Temple's bound for H₈⁷⁺ as a piece of the simple cubic lattice

Nuclei 1–8, each of charge 1, are fixed at (0,0,1), (0,1,1), (1,1,0), (1,1,1), (1,1,2), (1,2,1), (2,0,1) and (2,1,1), in units of 2.5. An electron in ℝ³, at distances r₁, …, r₈ from them, has H = −½Δ − 1/r₁ − … − 1/r₈ in atomic units. We enclose its ground energy E from a trial function's mean ⟨H⟩ and variance σ².

Bounds are rounded outwards (lower ones down, upper ones up), and gaps come from the printed numbers. Each basis's ⟨H⟩ and Eckart's numerator are rounded up, and ρ and Eckart's denominator down.

The point group C₂v makes the sites within {1,7}, {2,8} and {3,5} equivalent. The distances, which the sums use unrounded, are
site | to 1 | to 2 | to 3 | to 4 | to 5 | to 6 | to 7 | to 8 | others' charge/distance, summed | ⟨H⟩ in its 1s orbital
1 | 0 | 2.5 | 4.33 | 3.54 | 4.33 | 5.59 | 5 | 5.59 | 1.70 | −2.19
2 | 2.5 | 0 | 3.54 | 2.5 | 3.54 | 3.54 | 5.59 | 5 | 2.03 | −2.51
3 | 4.33 | 3.54 | 0 | 2.5 | 5 | 3.54 | 4.33 | 3.54 | 1.91 | −2.40
4 | 3.54 | 2.5 | 2.5 | 0 | 2.5 | 2.5 | 3.54 | 2.5 | 2.57 | −3.02
6 | 5.59 | 3.54 | 3.54 | 2.5 | 3.54 | 0 | 5.59 | 3.54 | 1.89 | −2.38

The ground state has no node, so the group leaves it unchanged, and all trial functions below are invariant too. If ρ is at most the next level of that symmetry, then ⟨(H−E)(H−ρ)⟩ ≥ 0, so E ≥ ⟨H⟩ − σ²/(ρ − ⟨H⟩) once ⟨H⟩ < ρ. Birman–Schwinger with N Sturmian shells on each of the 8 sites and a bounded tail certifies these floors under the first three such levels:
N | lowest | second | third | time
2 | −5.57 | −5.56 | −5.56 | 20 ms
4 | −3.29 | −3.01 | −2.96 | 30 ms
6 | −3.10 | −2.54 | −2.46 | 80 ms
8 | −3.08 | −2.48 | −2.38 | 0.2 s
12 | −3.068 | −2.456 | −2.348 | 3.4 s
So take ρ = −2.46.

As a first trial function u, add up
2e^(−1.2rᵢ²) for i = 2,8;
−e^(−0.15rᵢ²) + e^(−1.2rᵢ²) for i = 3,5;
6e^(−0.15r₄²) + 10e^(−1.2r₄²);
−e^(−0.15r₆²) + e^(−1.2r₆²).
With T = −½Δ and V = T − H, normalized u has ⟨T⟩ = 0.527, ⟨V⟩ = 3.530, ‖Tu‖² = 0.896, 2⟨Tu,Vu⟩ = 4.887 and ⟨V²⟩ = 13.461. So ⟨H⟩ is in [−3.004, −3.003] and σ² = ‖Hu‖² − ⟨H⟩² ≈ 0.896 − 4.887 + 13.461 − 9.021, from unrounded integrals, is at most 0.450, which gives E ≥ −3.004 − 0.450/0.543 ≥ −3.84.

Now give each site Gaussians with exponents 0.03×2.5ʲ, j = 0–31 for s, 1–10 for p, 1–6 for d and 2–4 for f, and keep their combinations of that symmetry; the interval integrals take 22 s. Temple uses the Ritz vector, and Lehmann's bound is Temple's maximized over the basis, which grows in j or in angular momentum, whichever gives the smaller σ². The split is the percentage of σ² within 0.1 of a site, from 0.1 to 1, and beyond 1 (uncertified).
basis | size | ⟨H⟩ | σ² ≤ | split | Temple | Lehmann | its gap/(−E)
s, j≤3 | 20 | −3.016 | 0.375 | 37/54/9 | −3.70 | −3.58 | 18%
s, j≤6 | 35 | −3.058 | 0.227 | 82/16/2 | −3.44 | −3.36 | 9.9%
s, j≤10 | 55 | −3.0601 | 0.0551 | 76/14/10 | −3.152 | −3.142 | 2.7%
s, j≤15 | 80 | −3.0601 | 0.0178 | 28/42/30 | −3.090 | −3.085 | 0.81%
sp, j≤15 | 160 | −3.06360 | 0.00595 | 72/11/17 | −3.0735 | −3.0728 | 0.30%
sp, j≤20 | 185 | −3.06360 | 0.00227 | 27/29/44 | −3.0674 | −3.0665 | 0.095%
spd, j≤20 | 263 | −3.063903 | 0.000576 | 76/9/15 | −3.06486 | −3.06481 | 0.030%
spd, j≤25 | 288 | −3.063903 | 0.000186 | 25/27/48 | −3.06422 | −3.06418 | 0.0090%
spdf, j≤25 | 336 | −3.063917 | 7.07×10⁻⁵ | 65/15/20 | −3.06404 | −3.06403 | 0.0037%
spdf, j≤31 | 366 | −3.0639172 | 2.93×10⁻⁵ | 15/37/48 | −3.063966 | −3.063955 | 0.0012%
In the last row Temple's bound is 2.93×10⁻⁵/0.604 ≈ 4.9×10⁻⁵ under ⟨H⟩, and beats the Sturmian floor −3.068.

Raising the top exponent from 7.3 to 286 divides σ² by 4.1 and lifts Temple's bound by 0.29, while the unrounded ⟨H⟩ moves by 0.001. A missing cusp costs variance in proportion to (charge × ψ)² at the site. The best ψ has |ψ| = 0.029 at {1,7}, |ψ| = 0.13 at {2,8}, |ψ| = 0.10 at {3,5}, |ψ| = 0.58 at {4} and |ψ| = 0.10 at {6}, which, counting every site, predicts shares of <1%, 8%, 5%, 84% and 2%; within 0.1 of the sites, the row s, j≤6 has <1%, 8%, 5%, 85% and 2%.

Leaving out some of the 366 functions moves the two unrounded bounds as follows:
left out | ⟨H⟩ rises by | Lehmann falls by
j>10 | 5.4×10⁻⁶ | 0.062
exponents up to 0.075 | 8.9×10⁻⁸ | 1.8×10⁻⁶
p | 0.0010 | 0.0075
d | 0.00017 | 0.0013
f | 1.4×10⁻⁵ | 0.00015
those on {1,7} | 0.00028 | 0.00029
those on {2,8} | 0.0043 | 0.0046
those on {3,5} | 0.0030 | 0.010
those on {4} | 0.035 | 0.13
those on {6} | 0.0014 | 0.0010

The second level's floor from N = 2, −5.56, is under E itself and can't serve as ρ. With ρ = −3.01 from N = 4, Temple's last gap would be 0.00054 in place of 4.9×10⁻⁵. Ignoring symmetry, ρ couldn't exceed the first excited level, about −2.594 (uncertified), which would widen the gap at least 1.2-fold. Lehmann's method with two levels under ρ = −2.35 gives E ≥ −3.063949. Its floor for the second level of this symmetry, with the second Ritz value, puts that level in [−2.45003, −2.44986], which is [0.61388, 0.61409] above E. By Eckart's inequality, at most (⟨H⟩ − E)/(ρ − E) ≤ 3.2×10⁻⁵/0.603 ≤ 5.4×10⁻⁵ of the last Ritz vector's squared norm lies outside the true state. Altogether −3.063949 ≤ E ≤ −3.0639172.